Moment hierarchy for the spin-1 Heisenberg model on a bond-depleted simple cubic lattice, J = (1, 1, 1, 1)

Spins 1 sit on an infinite simple cubic lattice with 1/3 of its bonds removed. Its 3D cell has four sites (A, B1, B2, C), and B1(0,1,0) is B1 shifted by (0,1,0) cells. Each cell's eight bonds form four symmetry classes:
class 1, J₁ = 1: B1–B1(0,1,0), B2–B2(1,0,0) (making chains)
class 2, J₂ = 1: A–A(1,0,0), A–A(0,1,0) (making sheets)
class 3, J₃ = 1: A–B1, A–B2(0,0,1) (making three-site paths)
class 4, J₄ = 1: B1–C, B2–C (making three-site paths)
H = Σ J Sᵢ·Sⱼ counts each bond once, with ħ = 1. Bound the ground-state energy per site, e.

Bounds and proved ranges are rounded outwards (lower ends down, upper ends up), and a tiny safety margin can shift even round values. Gaps and percentages come from the printed numbers.

Let c₁, c₂, c₃, c₄ be the means of ⟨S·S⟩ over each class. Then e = 0.5 c₁ + 0.5 c₂ + 0.5 c₃ + 0.5 c₄. Squares give a first bound. Their four-spin terms cancel by S×S = iS, and an unbonded pair is given its extreme S·S.
Let S be A's spin, and L₂ the sum over A(1,0,0), A(−1,0,0), A(0,1,0), A(0,−1,0) and L₃ the sum over B1, B2(0,0,1). For U = −6.9 S − L₂ − L₃ + iS×(L₂ + L₃) and V = 6.9 + S·(L₂ + L₃),
  0 ≤ U†·U + V² = 142.83 + 38.4 S·L₂ + 38.4 S·L₃ + 3L₂² + 6L₂·L₃ + 3L₃².
On average S·L₂ = 4c₂, S·L₃ = 2c₃, L₂² ≤ 20, L₂·L₃ ≤ 8 and L₃² ≤ 6, so 153.6 c₂ + 76.8 c₃ ≥ −268.83.
Let S be B1's spin, and L₁ the sum over B1(0,1,0), B1(0,−1,0), L₃ the spin of A and L₄ the spin of C. For U = −3.5 S − 0.6 L₁ − 0.6 L₃ − L₄ + iS×(0.6 L₁ + 0.6 L₃ + L₄) and V = 3.5 + S·(0.6 L₁ + 0.6 L₃ + L₄),
  0 ≤ U†·U + V² = 36.75 + 11.52 S·L₁ + 11.52 S·L₃ + 18S·L₄ + 1.08 L₁² + 2.16 L₁·L₃ + 3.6 L₁·L₄ + 1.08 L₃² + 3.6 L₃·L₄ + 3L₄².
On average S·L₁ = 2c₁, S·L₃ = c₃, S·L₄ = c₄, L₁² ≤ 6, L₁·L₃ ≤ 2, L₁·L₄ ≤ 2, L₃² = 2, L₃·L₄ ≤ 1 and L₄² = 2, so 23.04 c₁ + 11.52 c₃ + 18c₄ ≥ −66.51.
Let S be C's spin, and L₄ the sum over B1, B2. For U = −3S − L₄ + iS×L₄ and V = 3 + S·L₄,
  0 ≤ U†·U + V² = 27 + 15S·L₄ + 3L₄².
On average S·L₄ = 2c₄ and L₄² ≤ 6, so 30c₄ ≥ −45.
Multiplying by 0.003255, 0.0217 and 0.003646 and adding gives e ≥ −2.48238 + R, with the remainder R = 0.00004 c₁ + 0.00004 c₂ + 0.00004 c₃ + 0.00002 c₄ (rounded away from zero). Since c₁ ≥ −2, c₂ ≥ −2, c₃ ≥ −2 and c₄ ≥ −2, R ≥ −0.00028. So e ≥ −2.4827.

Any state bounds e from above. These repeat a unit along the given cell vectors, perhaps with commuting or disjoint gates on top, so that interval arithmetic can evaluate them on the infinite lattice.
optimized unit | repeated by | e ≤
eight unentangled spins | (1,1,0) (1,−1,0) (0,0,1) | −2 + 10⁻⁶
eight spins with 16 commuting gates exp(−iθSᶻSᶻ), one a bond, in local axes | (1,1,0) (1,−1,0) (0,0,1) | −2.2529
two 8-site clusters | (2,−2,0) (1,1,0) (0,0,1) | −2.1518
two 8-site clusters joined by four 3-site and two 2-site gates | (2,−2,0) (1,1,0) (1,−1,1) | −2.2400

The matrix ⟨P†Q⟩ over any list of operators is positive semidefinite in every state. A ground state averaged over symmetries keeps its energy, so entries can be equated under translations and 8 point operations, and many vanish or coincide by spin symmetries and time reversal. Optimizing over the remaining entries, or moments, is a semidefinite program, whose dual certificate is verified in interval arithmetic. Lists are centred on A, B1 and C, with 1 included, and reach is the sum of an operator's sites' distances from the centre, in bonds. For example, with A, A(1,0,0), B1 as sites 0 to 2, the matrix's real part, summed over components, includes
P \ Q | S₀ | S₁ | S₂ | iS₀×S₁ | iS₀×S₂
S₀ | 2 | c₂ | c₃ | −c₂ | −c₃
S₁ | c₂ | 2 | ⟨S₁·S₂⟩ | c₂ | 0
S₂ | c₃ | ⟨S₁·S₂⟩ | 2 | 0 | c₃
iS₀×S₁ | −c₂ | c₂ | 0 | 4 − c₂ − ⟨(S₀·S₁)²⟩ | 2⟨S₁·S₂⟩ − Re⟨(S₀·S₁)(S₀·S₂)⟩
iS₀×S₂ | −c₃ | 0 | c₃ | 2⟨S₁·S₂⟩ − Re⟨(S₀·S₁)(S₀·S₂)⟩ | 4 − c₃ − ⟨(S₀·S₂)²⟩

rung | operators added (how many at each centre) | moments | e ≥ | relative gap to −2.2529 | uncertified c₁, c₂, c₃, c₄ | seconds
1 | Sᵢ to reach 1 (7+5+3) | 13 | −4.0001 | 78% | −2.00, −2.00, −2.00, −2.00 | <0.1
2 | Sᵢ to reach 3 (63+39+27) | 145 | −4.0001 | 78% | −2.00, −2.00, −2.00, −2.00 | <0.1
3 | Sᵢ·Sⱼ on bonds to reach 3 (32+16+8) | 233 | −4.0001 | 78% | −2.00, −2.00, −2.00, −2.00 | 0.1
4 | Sᵢ×Sⱼ on bonds to reach 3 (32+16+8) | 377 | −2.3958 | 6.3% | −1.19, −1.13, −1.14, −1.33 | 0.3
5 | rank-2 SᵢSⱼ on bonds to reach 3 (32+16+8) | 377 | −2.3958 | 6.3% | −1.19, −1.13, −1.14, −1.33 | 0.4
6 | products of spins two steps apart to reach 2 (99+48+21) | 1029 | −2.3427 | 4.0% | −1.15, −1.10, −1.11, −1.33 | 1
7 | three-spin products to reach 2 (60+24+4) | 1310 | −2.3408 | 3.9% | −1.15, −1.10, −1.11, −1.32 | 2
8 | Sᵢ to reach 4 (129+89+65); Sᵢ·Sⱼ on bonds to reach 5 (90+48+30); Sᵢ×Sⱼ on bonds to reach 5 (90+48+30); rank-2 SᵢSⱼ on bonds to reach 5 (90+48+30) | 3682 | −2.3262 | 3.3% | −1.14, −1.09, −1.11, −1.31 | 21
Rank 2 is the symmetric traceless part of the tensor product, and pairs two steps apart get all three products. Three-spin products live on connected triples, as Sᵢ(Sⱼ·Sₖ) and Sᵢ·(Sⱼ×Sₖ). The levels of a two-arm star require 2c₃ ≥ −3, but rungs 1, 2 and 3 have −4.00, −4.00 and −4.00. Rung 4 has −2.28.

Starting from rung 7's −2.3408, each group of operators is either dropped or extended by one shell, and the extensions' gains were used to choose rung 8:
operators | e ≥ if dropped | next reach (how many) | moments | e ≥ if extended
Sᵢ | −2.4658 | 4 (129+89+65) | 2257 | −2.3311
Sᵢ·Sⱼ on bonds | −2.3613 | 5 (90+48+30) | 1790 | −2.3404
Sᵢ×Sⱼ on bonds | −2.4147 | 5 (90+48+30) | 2255 | −2.3323
rank-2 SᵢSⱼ on bonds | −2.3408 | 5 (90+48+30) | 2735 | −2.3408
products of spins two steps apart | −2.3714 | not run | – | –
three-spin products | −2.3427 | 3 (164+72+28) | 2602 | −2.3375
Dropping Sᵢ costs most, 0.125 or 142% of that rung's gap. Of the extensions that were run, that of Sᵢ gains most, 0.0097 or 11% of that rung's gap.

Rung 8 raises the −2.4827 worked out above to −2.3262, with a separate certificate that isn't printed. So −2.3262 ≤ e ≤ −2.2529, which is 0.2529 to 0.3262 below the unentangled state's −2. Quantum Monte Carlo on 1600 sites at temperature 1/20 gives an uncertified −2.2915 ± 0.0003, 47% of the way from the lower bound to the upper. Minimizing and maximizing a mean under rung 7 and e ≤ −2.2529 bounds it too.
symmetry-averaged mean | rung 8, uncertified | best trial state | proved range
c₁ | −1.144 | −1.113 | −1.329 to −0.839
c₂ | −1.091 | −1.074 | −1.185 to −0.848
c₃ | −1.105 | −1.084 | not run
c₄ | −1.312 | −1.235 | −1.485 to −0.997
S·S on A–B1(1,0,0) (2 steps) | 0.847 | not run | 0.502 to 0.985
S·S on A–B1(0,1,0) (2 steps) | 0.892 | not run | 0.634 to 0.990
S·S on A–B1(1,1,0) (3 steps) | −0.846 | not run | −1.080 to −0.408
S·S on A–C(1,0,0) (3 steps) | −0.871 | not run | not run
S·S on A–C(1,1,0) (4 steps) | 0.864 | not run | not run

At other values of J₂, rung 7 and a state with commuting gates, its repeating unit and angles chosen afresh for each row, give these bounds, beside the rung's uncertified means:
J₂ | e ≥ | e ≤ | relative gap | c₁ | c₂ | c₃ | c₄ | S·S on A–B1(1,0,0)
0.25 | −1.9455 | −1.8641 | 4.4% | −1.10 | −0.98 | −1.23 | −1.31 | 0.81
0.5 | −2.0723 | −1.9895 | 4.2% | −1.13 | −1.04 | −1.18 | −1.31 | 0.84
0.75 | −2.2048 | −2.1198 | 4.0% | −1.14 | −1.08 | −1.14 | −1.32 | 0.85
1.25 | −2.4792 | −2.3880 | 3.8% | −1.16 | −1.11 | −1.08 | −1.33 | 0.86
1.5 | −2.6193 | −2.5243 | 3.8% | −1.16 | −1.13 | −1.06 | −1.33 | 0.86
2 | −2.9029 | −2.7996 | 3.7% | −1.17 | −1.14 | −1.02 | −1.33 | 0.86